Binary alloy on the sodalite net, with V₁, V₂, V₃ and W

The infinite sodalite net has sites (2,1,0), (1,2,0), (2,0,1), (0,2,1), (1,0,2), (0,1,2), repeated with periods (2,2,2), (2,−2,2) and (−2,2,2), with metric R² = x² + y² + z². Each site has an occupation n = 0 or 1, and H = Σ V nᵢnⱼ + Σ W nᵢnⱼnₖ, counting each pair once, with couplings labelled by symmetry class. A solute atom has n = 1, and a host atom n = 0. W acts on every image of the triangle (2,1,0), (1,2,0), (2,0,1) (4 per site).

class | R² | example | pairs per site
1 | 2 | (2,1,0) to (1,2,0) | 2
2 | 4 | (2,−1,0) to (2,1,0) | 1
3 | 6 | (1,2,0) to (2,0,1) | 4

Bound the least energy per site E₀ at each concentration θ from 0 to 1, for (V₁, V₂, V₃, W) = (20, −11, 4, 4), (20, −2, 5, −1), (5, −2, 1, −1), (20, 6, −1, −7) and (6, 3, −2, 1).

With spatial averages θ = ⟨n⟩, P = ⟨nᵢnⱼ⟩ and T = ⟨nᵢnⱼnₖ⟩, the energy per site is E = 2V₁P₁ + V₂P₂ + 4V₃P₃ + 4WT. An inequality that holds in every state of a small cluster can be averaged over all the cluster's symmetry images. That makes it a linear constraint on these moments in any configuration, periodic or not. Below, a, b, c, … are the values on a cluster's sites, in order, and brackets give the classes of their pairs. Coexisting domains of two structures attain the chord between their points (θ, E). Kanamori's method proves a chord to be E₀ by writing E minus the chord as a sum of nonnegative terms.

For (20, −11, 4, 4), E = 40P₁ − 11P₂ + 16P₃ + 16T. A search of periodic cells suggests these structures, with moments (θ, P₁, P₂, P₃, T):
I: the pure host; (0, 0, 0, 0, 0); E = 0
II: solute atoms only where x ≡ 1 mod 2 (6-site cell, space group I4/mmm); (1/3, 0, 1/3, 0, 0); E = −11/3
III: solute atoms only at (1,2,0), (3,2,0), (2,0,1), (0,1,2), (0,3,2), (2,0,3), with periods (4,0,0), (0,4,0), (0,0,4) (12-site cell, space group Pm-3n); (1/2, 0, 1/2, 1/2, 0); E = 5/2
IV: host atoms only where z ≡ 1 mod 2 (6-site cell, space group I4/mmm); (2/3, 1/3, 2/3, 1/3, 0); E = 34/3
V: the pure solute; (1, 1, 1, 1, 1); E = 61

On the pair a (2,−1,0), b (2,1,0) [in class 2], L₁ = ⟨b(1−a)⟩ = θ − P₂ ≥ 0.
Chord I–II is exact, as E + 11θ = 11L₁ + 40P₁ + 16P₃ + 16T ≥ 0.
On the triangle a (2,1,0), b (1,2,0), c (2,0,1) [ab, ac in class 1; bc in 3], the integer N = a+b+c has ⟨N⟩ = 3θ and ⟨N²⟩ = 3θ + 4P₁ + 2P₃, so (N−1)(N−2) ≥ 0 gives L₂ = 1 − 3θ + 2P₁ + P₃ ≥ 0.
Chord II–III is exact, as E − (37θ − 16) = 11L₁ + 16L₂ + 8P₁ + 16T ≥ 0.
On (2,1,0), (1,2,0) [in class 1], L₃ = ⟨(1−a)(1−b)⟩ = 1 − 2θ + P₁ ≥ 0.
Chord III–IV is exact, as E − (53θ − 24) = 11L₁ + 16L₂ + 8L₃ + 16T ≥ 0.
On (1,2,0), (2,0,1) [in class 3], L₄ = ⟨(1−a)(1−b)⟩ = 1 − 2θ + P₃ ≥ 0.
On (2,1,0), (1,2,0), (2,0,1) [ab, ac in class 1; abc in T], L₅ = ⟨a(1−b)(1−c)⟩ = θ − 2P₁ + T ≥ 0.
Chord IV–V is exact, as E − (149θ − 88) = 11L₁ + 72L₃ + 16L₄ + 16L₅ ≥ 0.

The formation energies E − 61θ are −24 (II), −28 (III) and −88/3 (IV). A linear program at fixed θ also bounds E₀, starting from the range that the one-site moment leaves each term alone (Fréchet's inequalities). The table gives its bound at the θ of II, III and IV as larger clusters are admitted, and the worst gap there, relative to the 362/27 by which IV beats a random arrangement with the same θ, which has E = 668/27.

θ | 1/3 | 1/2 | 2/3 | gap
each term alone (Fréchet) | −11/3 | −11/2 | 34/3 | 60%
plus L on ≤ 3 sites | −11/3 | 5/2 | 34/3 | 0

For (20, −2, 5, −1), E = 40P₁ − 2P₂ + 20P₃ − 4T. The candidates are:
I: θ = 0, E = 0
II: θ = 1/3, E = −2/3
IV: θ = 2/3, E = 56/3
V: θ = 1, E = 54

On (2,1,0), (1,2,0), (2,0,1) [bc in class 3; abc in T], L₆ = ⟨bc(1−a)⟩ = P₃ − T ≥ 0.
Chord I–II is exact, as E + 2θ = 2L₁ + 4L₆ + 40P₁ + 16P₃ ≥ 0.
On (2,1,0), (1,2,0), (2,0,1) [ab, ac in 1; bc in 3; abc in T], L₇ = ⟨(1−a)(1−b)(1−c)⟩ = 1 − 3θ + 2P₁ + P₃ − T ≥ 0.
Chord II–IV is exact, as E − (58θ − 20) = 2L₁ + 16L₂ + 4L₇ ≥ 0.
Chord IV–V is exact, as E − (106θ − 52) = 2L₁ + 32L₃ + 16L₄ + 4L₇ ≥ 0.
The formation energies E − 54θ are −56/3 (II) and −52/3 (IV).

For (5, −2, 1, −1), E = 10P₁ − 2P₂ + 4P₃ − 4T. The candidates are:
I: θ = 0, E = 0
II: θ = 1/3, E = −2/3
III: θ = 1/2, E = 1
V: θ = 1, E = 8

Chord I–II is exact, as E + 2θ = 2L₁ + 4L₆ + 10P₁ ≥ 0.
Chord II–III is exact, as E − (10θ − 4) = 2L₁ + 4L₇ + 2P₁ ≥ 0.
Chord III–V is exact, as E − (14θ − 6) = 2L₁ + 2L₃ + 4L₇ ≥ 0.
The formation energies E − 8θ are −10/3 (II) and −3 (III).

For (20, 6, −1, −7), E = 40P₁ + 6P₂ − 4P₃ − 28T. The candidates are:
I: θ = 0, E = 0
VI: solute atoms only at (3,2,0), (2,0,1), (0,1,2), with periods (4,0,0), (0,4,0), (0,0,4) (12-site cell, space group R32); (1/4, 0, 0, 1/8, 0); E = −1/2
III: θ = 1/2, E = 1
V: θ = 1, E = 14

On (2,−1,0), (2,1,0), (1,0,2) [ab in 2; ac, bc in 3], (a+b−c)(a+b−c−1) ≥ 0 gives L₈ = θ + P₂ − 2P₃ ≥ 0.
On the sites of L₅, ⟨ab(1−c) + ac(1−b)⟩ = 2P₁ − 2T, so L₉ = P₁ − T ≥ 0.
Chord I–VI is exact, as E + 2θ = 2L₈ + 28L₉ + 12P₁ + 4P₂ ≥ 0.
On the square a (2,0,−1), b (2,−1,0), c (2,1,0), d (2,0,1) [ab, ac, bd, cd in 1; ad, bc in 2], N = a+b+c+d has ⟨N⟩ = 4θ and ⟨N²⟩ = 4θ + 8P₁ + 4P₂, so (N−1)(N−2) ≥ 0 gives L₁₀ = 1 − 4θ + 4P₁ + 2P₂ ≥ 0.
Chord VI–III is exact, as E − (6θ − 2) = 2L₈ + 28L₉ + 2L₁₀ + 4P₁ ≥ 0.
Chord III–V is exact, as E − (26θ − 12) = 4L₃ + 8L₇ + 6L₈ + 20L₉ ≥ 0.
The formation energies E − 14θ are −4 (VI) and −6 (III). At θ = 1/2 the linear program's bound, with Fréchet's inequalities always kept, drops from 1 to −3 without L₉. No other single L matters there.

For (6, 3, −2, 1), E = 12P₁ + 3P₂ − 8P₃ + 4T. The candidates are:
I: θ = 0, E = 0
III: θ = 1/2, E = −5/2
VII: host atoms only at (1,2,0), (2,0,1), (0,1,2), with periods (4,0,0), (0,4,0), (0,0,4) (12-site cell, space group R32); (3/4, 1/2, 1/2, 5/8, 3/8); E = 4
V: θ = 1, E = 11

Chord I–III is exact, as E + 5θ = L₁ + 4L₈ + 12P₁ + 4T ≥ 0.
On the sites of L₇, ⟨b(1−a)(1−c) + c(1−a)(1−b)⟩ = 2θ − 2P₁ − 2P₃ + 2T, so L₁₁ = θ − P₁ − P₃ + T ≥ 0.
On the sites of L₁₀, N = a+b+c+d has ⟨N⟩ = 4θ and ⟨N²⟩ = 4θ + 8P₁ + 4P₂, so (N−2)(N−3) ≥ 0 gives L₁₂ = 3 − 8θ + 4P₁ + 2P₂ ≥ 0.
Chord III–VII is exact, as E − (26θ − 31/2) = 14L₃ + 2L₈ + 4L₁₁ + (1/2)L₁₂ ≥ 0.
On the sites of L₁, L₁₃ = ⟨(1−a)(1−b)⟩ = 1 − 2θ + P₂ ≥ 0.
Chord VII–V is exact, as E − (28θ − 17) = 16L₃ + 2L₈ + 4L₁₁ + L₁₃ ≥ 0.
The formation energies E − 11θ are −8 (III) and −17/4 (VII).

The searches whose results were kept took 0.6 s.